Certified correlations of a spin-½ Heisenberg strip with four sites, one square and one pentagon per cell

Each cell n ∈ ℤ has spins aₙ, bₙ, cₙ and dₙ of length ½ (ħ = 1), and

H = Σₙ [0.5 (aₙ·bₙ + bₙ·cₙ + aₙ·dₙ + dₙ·cₙ₊₁ + cₙ·aₙ₊₁) + bₙ·bₙ₊₁].

Bound the mean of O = bₙ·aₙ₊₁, averaged over n, in every ground state, and then other correlations.

Bounds, including those on probabilities, are rounded outwards (lower ones down, upper ones up). Widths and probabilities come from the printed bounds.

The spectrum of O runs from −0.75 to 0.25. A matrix-product state of bond dimension χ = 48 has energy at most U = −1.1754 per cell. A ground state of H is a trial state for H + tΣₙO, so if that operator's energy is at least L(t), then t⟨O⟩ ≥ L(t) − U.

For t = 2, that operator is the sum of the translates of

K = 0.5 a₂·b₂ + 0.5 b₁·c₁ + 0.5 a₂·d₂ + 0.5 d₁·c₂ + b₁·b₂ + 0.5 c₁·a₂ + 2 b₁·a₂.

The sectors of K begin at −2.049 for total spin ½, −1.903 for 3/2, −1.403 for 5/2 and 1.375 for 7/2. So ⟨O⟩ ≥ (−2.049 + 1.1754)/2 ≥ −0.437.

Averaged over translations, any state's density matrix on the consecutive sites a₁, b₁, c₁, d₁, a₂, b₂, c₂, d₂, a₃, b₃, c₃ (written a₁…c₃) has equal marginals on its first and last seven spins. Minimizing the energy over all such matrices, at round values of t picked with hindsight from the optimization below, gives:

t | L(t) | ⟨O⟩
−5 | −2.365 | ≤ 0.238
−2 | −1.651 | ≤ 0.238
−1 | −1.442 | ≤ 0.267
0.5 | −1.274 | ≥ −0.198
1 | −1.297 | ≥ −0.122
2 | −1.914 | ≥ −0.370

With t optimized for each side, and shown rounded, the interval closes as follows. Each row rests on separate certificates, which are not printed. At infinite t, H drops out, which leaves a bound on O alone, such as an end of its spectrum. Widths are fractions of the operator's spectral range.

best cluster tried of each length, by L(0) | L(0) | best t (lower, upper) | ⟨O⟩ | width | time
b₁…d₂ | −1.648 | 1.59, −∞ | −0.341 to 0.25 | 59% | 0.06 s
b₁…a₃ | −1.573 | 1.56, −∞ | −0.326 to 0.25 | 58% | 0.09 s
b₁…b₃ | −1.344 | 0.98, −12 | −0.243 to 0.25 | 49% | 0.2 s
a₁…b₃ | −1.304 | 0.994, −3.53 | −0.130 to 0.241 | 37% | 0.5 s
a₁…c₃ | −1.293 | 1.009, −2.9 | −0.122 to 0.236 | 36% | 2 s

Without any U, a₁…c₃ allows −0.75 to 0.25; with U = −0.683 (χ = 1), −0.567 to 0.25; with U = −0.873 (χ = 2), −0.402 to 0.25; with U = −1 (χ = 4), −0.287 to 0.25; with U = −1.102 (χ = 8), −0.193 to 0.25.

The same method bounds other means. The last two columns, from the density matrix that gives L(0) and from the trial state, are uncertified.

operator | spectral range | proved on a₁…c₃ | width | at L(0) | trial state
aₙ·bₙ | 1 | −0.425 to 0.087 | 51% | −0.118 | −0.167
aₙ·dₙ | 1 | −0.649 to −0.091 | 56% | −0.467 | −0.397
bₙ·bₙ₊₁ | 1 | −0.501 to −0.259 | 24% | −0.467 | −0.393
cₙ·aₙ₊₁ | 1 | −0.662 to −0.200 | 46% | −0.482 | −0.437
cₙ·dₙ | 1 | −0.289 to 0.179 | 47% | −0.003 | −0.005
aₙ·cₙ | 1 | −0.227 to 0.203 | 43% | 0.020 | 0.040
bₙ·dₙ | 1 | −0.208 to 0.198 | 41% | 0.025 | 0.032
bₙ·aₙ₊₁ | 1 | −0.122 to 0.236 | 36% | 0.087 | 0.118
aₙ·aₙ₊₁ | 1 | −0.295 to 0.148 | 44% | −0.015 | −0.033

These averages over n have consequences. The spins bₙ and bₙ₊₁ are entangled for at least some n, as −0.259 < −0.25, the limit for separable states, and form a singlet with mean probability 50.9 to 75.1%. The signs of ⟨aₙ·bₙ⟩, ⟨cₙ·dₙ⟩, ⟨aₙ·cₙ⟩, ⟨bₙ·dₙ⟩, ⟨bₙ·aₙ₊₁⟩ and ⟨aₙ·aₙ₊₁⟩ stay open.